Where Temple's bound loses for ¹Σ⁺, ³Σ⁺ and ³Π in LiHeH⁴⁺ (line with spacings R and 3R/2, R = 1.25 bohr)

Two electrons move in the continuum around fixed nuclei: H, He and Li lie on a line in that order, with spacings R and 3R/2, where R = 1.25. In atomic units Ĥ = h₁ + h₂ + 1/r₁₂, with h = −∇²/2 − 1/r_H − 2/r_He − 3/r_Li. Energies omit the nuclear repulsion, 2/1.25 + 6/1.875 + 3/3.125 = 5.76. The point group is C∞v, of whose rotations about the z axis only multiples of 45° are used to sort the states. In each of the sectors ¹Σ⁺ (totally symmetric), ³Σ⁺ and ³Π (transforming like x), the levels are E₀ ≤ E₁ ≤ …, with each multiplet counted once. How is a trial function's residual spread over kinetic energy, and what does weighting it gain?

Bounds are rounded outwards (lower ones and ρ down, upper ones up), and gaps and percentages come from the printed numbers. Gaps, w and w·m are rounded up, and shares of ‖r‖² down.

Certified lower bounds on the levels of h include −5.907 (1σ), −4.359 (2σ), −2.616 (3σ), −2.500 (1π), −2.142 (4σ), −1.910 (2π) and −1.350 (3π). Their sums bound the levels of Ĥ, as the repulsion is positive. Bazley's projection, 1/r₁₂ ≥ (Q r₁₂ Q)⁻¹ with Q spanned by the pairs of 30 orbitals, restores part of it:

sector | some low configurations without repulsion | Bazley's E₀ ≥ | Bazley's E₁ ≥
¹Σ⁺ | (1σ)² −11.814, 1σ 2σ −10.266, (2σ)² −8.718 | −10.310 | −9.655
³Σ⁺ | 1σ 2σ −10.266, 1σ 3σ −8.523, 1σ 4σ −8.049 | −9.736 | −8.044
³Π | 1σ 1π −8.407, 1σ 2π −7.817, 1σ 3π −7.257 | −7.817 | −7.309

For a normalized ψ of K symmetrized correlated Gaussians, λ = ⟨Ĥ⟩ is an upper bound and r = (Ĥ − λ)ψ is the residual. If λ < ρ ≤ E₁, then (Ĥ − E₀)(Ĥ − ρ) ≥ 0, which gives Temple's E₀ ≥ λ − ‖r‖²/(ρ − λ). Even with half its kinetic energy, h is certified to stay above −11.9. So with T the electrons' kinetic energy and any s > 0, Ĥ + c ≥ (T + s)/2 for c = 23.8 + s/2. Dividing the product by Ĥ + c discounts the residual's short wavelengths, and gives the weighted bound E₀ ≥ λ − μ(ρ + c)/(ρ − λ) for a certified μ ≥ 2⟨r|(T + s)⁻¹|r⟩. Both norms are rounded up far enough to cover the rounding of λ.

Both norms come from m(t) = ⟨r|exp(−tT)|r⟩, in which kinetic energies above about 1/t are damped: ‖r‖² = m(0), and μ must be at least 2∫exp(−st)m(t)dt over t > 0. That integrand is convex, so trapezoids overestimate it, and any μ ≥ Σ w·m will do. The weight w is exp(−st) times the lengths of the intervals beside t, with 2/s for the unbounded one. Each sector's first table has m for several bases, and that sum for the largest, all rounded up. Its second compares some smaller bases' gaps with their error, estimated by the height δ of their λ above the best one.

¹Σ⁺ has ρ = −9.655, s = 5 and c = 26.3:

t | m, K = 16 | m, K = 64 | m, K = 256 | w | w·m
0 | 11.1 | 1.91 | 0.338 | 1.00×10⁻⁶ | 3.38×10⁻⁷
1×10⁻⁶ | not computed | not computed | 0.0136 | 5.00×10⁻⁶ | 6.80×10⁻⁸
5×10⁻⁶ | not computed | not computed | 0.00410 | 1.90×10⁻⁵ | 7.79×10⁻⁸
2×10⁻⁵ | not computed | 0.251 | 0.00155 | 9.50×10⁻⁵ | 1.48×10⁻⁷
0.0001 | 4.08 | 0.0898 | 0.000418 | 0.000480 | 2.01×10⁻⁷
0.0005 | 1.37 | 0.0259 | 0.000124 | 0.00190 | 2.36×10⁻⁷
0.002 | 0.478 | 0.00791 | 4.81×10⁻⁵ | 0.00941 | 4.53×10⁻⁷
0.01 | 0.115 | 0.00154 | 1.29×10⁻⁵ | 0.0457 | 5.90×10⁻⁷
0.05 | 0.0198 | 0.000271 | 1.90×10⁻⁶ | 0.148 | 2.82×10⁻⁷
0.2 | 0.00353 | 3.70×10⁻⁵ | 2.37×10⁻⁷ | 0.203 | 4.82×10⁻⁸

The sum is at most 2.45×10⁻⁶. With μ = 2.45×10⁻⁶ and λ = −10.1797285 the gap is 2.45×10⁻⁶·16.645/0.5247285 ≤ 0.0000778, against Temple's 0.338/0.5247285 ≤ 0.645. So E₀ ∈ [−10.1798063, −10.1797285].

K | λ | δ | ‖r‖² | μ | Temple gap/δ | weighted gap/δ
2 | −9.900 | 0.280 | 35.5 | 0.412 | 517 | 100
4 | −10.054 | 0.126 | 23.3 | 0.128 | 463 | 42
8 | −10.136 | 0.0437 | 17.2 | 0.0836 | 818 | 66
32 | −10.1784 | 0.00133 | 5.09 | 0.00296 | 7312 | 71

³Σ⁺ has ρ = −8.044, s = 5 and c = 26.3:

t | m, K = 16 | m, K = 64 | m, K = 256 | w | w·m
0 | 7.63 | 1.62 | 0.280 | 1.00×10⁻⁶ | 2.80×10⁻⁷
1×10⁻⁶ | not computed | not computed | 0.0113 | 5.00×10⁻⁶ | 5.65×10⁻⁸
5×10⁻⁶ | not computed | not computed | 0.00324 | 1.90×10⁻⁵ | 6.16×10⁻⁸
2×10⁻⁵ | not computed | 0.165 | 0.00127 | 9.50×10⁻⁵ | 1.21×10⁻⁷
0.0001 | 2.58 | 0.0484 | 0.000446 | 0.000480 | 2.15×10⁻⁷
0.0005 | 1.05 | 0.0149 | 0.000166 | 0.00190 | 3.16×10⁻⁷
0.002 | 0.388 | 0.00475 | 6.10×10⁻⁵ | 0.00941 | 5.75×10⁻⁷
0.01 | 0.0859 | 0.00121 | 1.36×10⁻⁵ | 0.0457 | 6.22×10⁻⁷
0.05 | 0.0169 | 0.000248 | 1.70×10⁻⁶ | 0.148 | 2.52×10⁻⁷
0.2 | 0.00284 | 3.54×10⁻⁵ | 1.87×10⁻⁷ | 0.203 | 3.80×10⁻⁸

The sum is at most 2.54×10⁻⁶. With μ = 2.54×10⁻⁶ and λ = −9.7282242 the gap is 2.54×10⁻⁶·18.256/1.6842242 ≤ 0.0000276, against Temple's 0.280/1.6842242 ≤ 0.167. So E₀ ∈ [−9.7282518, −9.7282242].

K | λ | δ | ‖r‖² | μ | Temple gap/δ | weighted gap/δ
2 | −9.300 | 0.428 | 28.4 | 0.612 | 53 | 21
4 | −9.610 | 0.118 | 21.3 | 0.195 | 115 | 19
8 | −9.696 | 0.0322 | 14.6 | 0.0612 | 274 | 21
32 | −9.7270 | 0.00122 | 3.83 | 0.00273 | 1865 | 24
64 | −9.72812 | 0.000104 | 1.62 | 0.000245 | 9249 | 26

³Π has ρ = −7.309, s = 5 and c = 26.3 (its Gaussians also reach ³Φ, which Bazley's bound puts above −6.947):

t | m, K = 16 | m, K = 64 | m, K = 256 | w | w·m
0 | 5.85 | 1.18 | 0.515 | 5.00×10⁻⁶ | 2.58×10⁻⁶
5×10⁻⁶ | not computed | not computed | 0.0209 | 2.00×10⁻⁵ | 4.18×10⁻⁷
2×10⁻⁵ | not computed | 0.121 | 0.00627 | 9.50×10⁻⁵ | 5.96×10⁻⁷
0.0001 | 1.63 | 0.0498 | 0.00191 | 0.000480 | 9.17×10⁻⁷
0.0005 | 0.543 | 0.0166 | 0.000748 | 0.00190 | 1.43×10⁻⁶
0.002 | 0.233 | 0.00645 | 0.000340 | 0.00941 | 3.20×10⁻⁶
0.01 | 0.0684 | 0.00214 | 0.000132 | 0.0457 | 6.04×10⁻⁶
0.05 | 0.0181 | 0.000492 | 3.66×10⁻⁵ | 0.148 | 5.42×10⁻⁶
0.2 | 0.00334 | 8.76×10⁻⁵ | 6.45×10⁻⁶ | 0.203 | 1.31×10⁻⁶

The sum is at most 2.20×10⁻⁵. With μ = 2.20×10⁻⁵ and λ = −7.805521 the gap is 2.20×10⁻⁵·18.991/0.496521 ≤ 0.000842, against Temple's 0.515/0.496521 ≤ 1.04. So E₀ ∈ [−7.806363, −7.805521].

K | λ | δ | ‖r‖² | μ | Temple gap/δ | weighted gap/δ
2 | −7.577 | 0.229 | 23.1 | 0.333 | 376 | 103
4 | −7.713 | 0.0925 | 16.4 | 0.104 | 439 | 53
8 | −7.775 | 0.0305 | 10.1 | 0.0415 | 711 | 55

At most 2.72 m(t) of ‖r‖² can lie at kinetic energies T < 1/t, so the rest lies higher. That share is shown for the largest basis, using a lower bound on its ‖r‖². The table also gives the factors by which the error and the two norms fall as K grows, and the enclosure's width relative to the ionization energy (the ion's ground energy, from a separate trial function, less this level's upper bound: −5.905 + 10.179 = 4.274 for ¹Σ⁺, −5.905 + 9.728 = 3.823 for ³Σ⁺, −5.905 + 7.805 = 1.900 for ³Π).

sector | share of ‖r‖² | K | δ falls by | μ by | ‖r‖² by | width | seconds for the largest basis
¹Σ⁺ | 1 − 2.72·0.0136/0.337 ≥ 89% at T > 1000000 | 4 → 32 | 95 | 43 | 4.6 | 0.0018% | 24
³Σ⁺ | 1 − 2.72·0.0113/0.279 ≥ 88% at T > 1000000 | 8 → 64 | 310 | 250 | 9.0 | 0.00072% | 21
³Π | 1 − 2.72·0.0209/0.513 ≥ 88% at T > 200000 | 2 → 8 | 7.5 | 8.0 | 2.3 | 0.044% | 41